Staging in an intercalation compound, with V₃, V₄, V₅, V₆, W and μ

Each gallery of an infinite layered host is empty or full, n = 0 or 1, and full galleries must be at least 3 apart. The energy is the sum over i of w = V₃nᵢ₋₃nᵢ + V₄nᵢ₋₄nᵢ + V₅nᵢ₋₅nᵢ + V₆nᵢ₋₆nᵢ + Wnᵢ₋₆nᵢ₋₃nᵢ − μnᵢ. Bound the least energy per gallery, E₀, over all sequences, for (V₃, V₄, V₅, V₆, W, μ) = (−1, −1, 2, 2, −1, 2), (2, 3, 1, −1, −1, 1) and (−1, 4, −3, 1, −1, 2).

A sequence is a walk v → v′ on 13 states, the last six symbols, and w(x) is the cost of appending x, with × if that is forbidden. For any function u, u(v′) − u(v) telescopes, so E₀ ≥ min [w + u(v′) − u(v)] over all steps. Any cycle's mean cost is an upper bound, and the best u reaches the minimum mean cycle.

For (−1, −1, 2, 2, −1, 2), no step is cheaper than appending 1 to 000100, so E₀ ≥ −1 − 2 = −3.

v | w(0) | w(1)
000000 | 0 | −2
000001 | 0 | ×
000010 | 0 | ×
000100 | 0 | −3
001000 | 0 | −3
001001 | 0 | ×
010000 | 0 | 0
010001 | 0 | ×
010010 | 0 | ×
100000 | 0 | 0
100001 | 0 | ×
100010 | 0 | ×
100100 | 0 | −2

Write the state as abdegm. A linear program finds the best polynomial u of each degree.
Degree 1, 6 coefficients: u = (3a + 6b + 9d + 12e + 15g + 18m)/7 gives E₀ ≥ −6/7. Then no excess Δ = w + u(v′) − u(v) + 6/7 is negative:

v | u | Δ(0) | Δ(1)
000000 | 0 | 6/7 | 10/7
000001 | 18/7 | 3/7 | ×
000010 | 15/7 | 3/7 | ×
000100 | 12/7 | 3/7 | 0
001000 | 9/7 | 3/7 | 0
001001 | 27/7 | 0 | ×
010000 | 6/7 | 3/7 | 3
010001 | 24/7 | 0 | ×
010010 | 3 | 0 | ×
100000 | 3/7 | 3/7 | 3
100001 | 3 | 0 | ×
100010 | 18/7 | 0 | ×
100100 | 15/7 | 0 | 4/7

Δ vanishes along 001001 → 010010 → 100100 → 001000 → 010001 → 100010 → 000100 → 001001, which repeats (0001001), with spacings 4 and 3, so E₀ = (V₃ + V₄ − 2μ)/7 = −6/7. No other cycle ties. A cheapest fault, …(0001001) 00010001001 (0001001)…, pays 3/7 on 000100 → 001000. Now vary μ alone. As E₀ is concave, certificates at the crossings and limits (not shown) prove the whole table.

a ground state | E₀ | range
(0) | 0 | μ ≤ −1
(0001001) | (−2 − 2μ)/7 | −1 ≤ μ ≤ 6
(001) | −μ/3 | μ ≥ 6

For (2, 3, 1, −1, −1, 1), no step is cheaper than appending 1 to 100000, so E₀ ≥ −1 − 1 = −2.

v | w(0) | w(1)
000000 | 0 | −1
000001 | 0 | ×
000010 | 0 | ×
000100 | 0 | 1
001000 | 0 | 2
001001 | 0 | ×
010000 | 0 | 0
010001 | 0 | ×
010010 | 0 | ×
100000 | 0 | −2
100001 | 0 | ×
100010 | 0 | ×
100100 | 0 | −1

Karp's algorithm finds the cycle (001), which gives E₀ ≤ −1/3. Gaps are relative to the full range of the energy per gallery, from the minimum to the maximum mean cycle, 5/6.
Degree 1, 6 coefficients: u = (m − 2a − 2b − 2d − e)/2 gives E₀ ≥ −1/2, a gap of 20%.
Degree 2, 12 coefficients: u = (g + 2m + 2ae + ag + bg − 3a − 2b − d)/3 gives E₀ ≥ −1/3. Then no excess Δ = w + u(v′) − u(v) + 1/3 is negative:

v | u | Δ(0) | Δ(1)
000000 | 0 | 1/3 | 0
000001 | 2/3 | 0 | ×
000010 | 1/3 | 0 | ×
000100 | 0 | 0 | 5/3
001000 | −1/3 | 0 | 8/3
001001 | 1/3 | 0 | ×
010000 | −2/3 | 0 | 2/3
010001 | 0 | 0 | ×
010010 | 0 | 0 | ×
100000 | −1 | 4/3 | 0
100001 | −1/3 | 1 | ×
100010 | −1/3 | 2/3 | ×
100100 | −1/3 | 1/3 | 0

Δ vanishes along 001001 → 010010 → 100100 → 001001, which repeats (001), which is stage 3, so E₀ = (V₃ + V₆ + W − μ)/3 = −1/3. The only other such cycle, (000001), shares no state with it, so there is no residual entropy. Now vary μ alone.

a ground state | E₀ | range
(0) | 0 | μ ≤ −1
(000001) | (−1 − μ)/6 | −1 ≤ μ ≤ 1
(001) | −μ/3 | μ ≥ 1

For (−1, 4, −3, 1, −1, 2), no step is cheaper than appending 1 to 010000, so E₀ ≥ −3 − 2 = −5.

v | w(0) | w(1)
000000 | 0 | −2
000001 | 0 | ×
000010 | 0 | ×
000100 | 0 | −3
001000 | 0 | 2
001001 | 0 | ×
010000 | 0 | −5
010001 | 0 | ×
010010 | 0 | ×
100000 | 0 | −1
100001 | 0 | ×
100010 | 0 | ×
100100 | 0 | −3

Karp's algorithm finds the cycle (001), which gives E₀ ≤ −1. Gaps are relative to the full range, 3/2.
Degree 1, 6 coefficients: u = (5e + 10g + 15m)/4 gives E₀ ≥ −5/4, a gap of 17%.
Degree 2, 12 coefficients: u = a + d + 2e + 3g + 3m − ae − 2ag gives E₀ ≥ −1. Then no excess Δ = w + u(v′) − u(v) + 1 is negative:

v | u | Δ(0) | Δ(1)
000000 | 0 | 1 | 2
000001 | 3 | 1 | ×
000010 | 3 | 0 | ×
000100 | 2 | 0 | 0
001000 | 1 | 0 | 5
001001 | 4 | 0 | ×
010000 | 0 | 2 | 0
010001 | 3 | 0 | ×
010010 | 3 | 0 | ×
100000 | 1 | 0 | 2
100001 | 4 | 0 | ×
100010 | 2 | 1 | ×
100100 | 2 | 0 | 0

Δ vanishes along 001001 → 010010 → 100100 → 001001, which repeats (001), which is stage 3, so E₀ = (V₃ + V₆ + W − μ)/3 = −1. Other cycles, such as (00001) and (00001001), have no excess either. In all, 10 steps on 8 states lie on such cycles. The largest eigenvalue of their adjacency matrix is the root 1.1939 of x⁵ − x² − 1, whose logarithm, 0.177, is the residual entropy per gallery. Now vary μ alone.

a ground state | E₀ | range
(0) | 0 | μ ≤ −3
(00001) | (−3 − μ)/5 | −3 ≤ μ ≤ 2
(001) | (−1 − μ)/3 | μ ≥ 2